Ising model on the layered tetragonal lattice, with J₁, J₂, W and h

The infinite layered tetragonal lattice consists of the integer points (x, y, z), with metric R² = 2x² + 2y² + 3z². Each site has a spin σ = ±1, and H = Σ J σᵢσⱼ + Σ W σᵢσⱼσₖ − Σ h σᵢ, counting each pair once, with couplings labelled by symmetry class. W acts on every image of the right triangle (0,0,0), (1,0,0), (0,1,0) (4 per site).

class | R² | example | pairs per site
1 | 2 | (0,0,0) to (1,0,0) | 2
2 | 3 | (0,0,0) to (0,0,1) | 1

Bound the ground-state energy per site, E₀, for (J₁, J₂, W, h) = (5, 1, 1, 26), (−20, 4, 3, 2) and (4, 1, 1, 1).

With spatial averages M = ⟨σ⟩, C = ⟨σᵢσⱼ⟩ and T = ⟨σᵢσⱼσₖ⟩, the energy per site is E = 2J₁C₁ + J₂C₂ + 4WT − hM. An inequality that holds in every state of a small cluster can be averaged over all the cluster's symmetry images. That makes it a linear constraint on these moments in any configuration, periodic or not. Below, a, b, c, … are the values on a cluster's sites, in order, and brackets give the classes of their pairs. Each step adds a constraint that the last optimum violates, and minimizes E again. The steps were picked from a wider search, with the final certificate known.

For (5, 1, 1, 26), E = −26M + 10C₁ + C₂ + 4T. Term by term, E ≥ −41 at the moments (M, C₁, C₂, T) = (1, −1, −1, −1).
On the pair a (0,0,0), b (1,0,0) [in class 1], L₁ = ⟨(1−a)(1−b)⟩ = 1 − 2M + C₁ ≥ 0. It was −2 at the last optimum; now linear programming gives E ≥ −21 at (1, 1, −1, −1).
On (0,0,0), (0,0,1) [in class 2], L₂ = ⟨(1−a)(1−b)⟩ = 1 − 2M + C₂ ≥ 0. It was −2; now E ≥ −19 at (1, 1, 1, −1).
On the right triangle a (0,0,0), b (1,0,0), c (0,1,0), add these lines, whose means follow the arrows:
  −(b + c) → −2M
  −(ab + ac) → −2C₁
  2abc → 2T
Over 2³ states the least sum is −2, so L₃ = 1 − M − C₁ + T ≥ 0. It was −2; now E ≥ −49/3 at (1/3, −1/3, −1/3, −1).
On the square a (0,0,0), b (1,0,0), c (0,1,0), d (1,1,0), add:
  ab + ac + bd + cd → 4C₁
  2(abc + abd + acd + bcd) → 8T
Over 2⁴ states the least sum is −4, so L₄ = 1 + C₁ + 2T ≥ 0. It was −4/3; now E ≥ −15 at (1/2, 0, 0, −1/2).
The certificate is E + 15 = 11L₁ + L₂ + 2L₃ + L₄, in which no term is negative. From above, a search of periodic cells suggests σ = −1 only at (0,0,0), with periods (1,1,1), (1,−1,1), (−1,1,1) (4-site cell). Per cell 4 of 8 and 2 of 4 pairs are antiparallel, which matches the optimum, so E₀ = −15.
Relative to the ordering energy (a uniformly random configuration’s energy minus this one’s), 15, the gap went 173%, 40%, 27%, 8.9%, 0, and dropping one constraint reopens it to 133% (L₁), 6.7% (L₂), 27% (L₃) or 8.9% (L₄). For general couplings the multipliers are (4J₁ − 6J₂ − 4W + 3h)/8 on L₁, J₂ on L₂, (4W + h − 4J₁ − 2J₂)/4 on L₃ and (4J₁ + 2J₂ + 12W − h)/8 on L₄. Varying h alone, the proof holds for 18 ≤ h ≤ 34. Below 18 the structure is beaten by σ = −1 only where x + y + z ≡ 0 mod 2 (2-site cell), with moments (0, −1, −1, 0). Above 34 it is beaten by σ = +1 everywhere, with moments (1, 1, 1, 1).

For (−20, 4, 3, 2), E = −2M − 40C₁ + 4C₂ + 12T. With L₁ to L₄, E ≥ −54 at (−1, 1, −1, −1).
On the sites of L₂, L₅ = ⟨(1+a)(1+b)⟩ = 1 + 2M + C₂ ≥ 0. It was −2; now E ≥ −46 at (−1, 1, 1, −1).
The certificate is E + 46 = 10L₃ + 4L₅ + 30(1 − C₁) + 2(1 + T). Take σ = −1 everywhere. Per cell 0 of 2 and 0 of 1 pairs are antiparallel, which matches the optimum, so E₀ = −46.
Relative to the ordering energy, 46, the gap went 17%, 0, and dropping one constraint reopens it to 22% (L₃) or 17% (L₅). As M = −1 − L₃ + (1 − C₁) + (1 + T), and M ≥ −1 always, any configuration within ε of E₀ has −1 ≤ M ≤ −1 + (1/2)ε.

For (4, 1, 1, 1), E = −M + 8C₁ + C₂ + 4T. With L₁ to L₅, E ≥ −9 at (0, −1, −1, 0).
The certificate is E + 9 = (1/2)L₁ + 2L₄ + (11/2)(1 + C₁) + (1 + C₂). Take σ = −1 only where x + y + z ≡ 0 mod 2 (2-site cell). Per cell 4 of 4 and 2 of 2 pairs are antiparallel, which matches the optimum, so E₀ = −9.
Relative to the ordering energy, 9, dropping one constraint reopens the gap to 44% (L₄). Dropping just L₁ costs nothing. The simpler choice of σ = −1 everywhere has moments (−1, 1, 1, −1), so the certificate's nonzero terms are L₁ = 4, 1 + C₁ = 2 and 1 + C₂ = 2, and it lies (1/2)·4 + (11/2)·2 + 2 = 15 above the lower bound.

The searches whose results were kept took 0.5 s.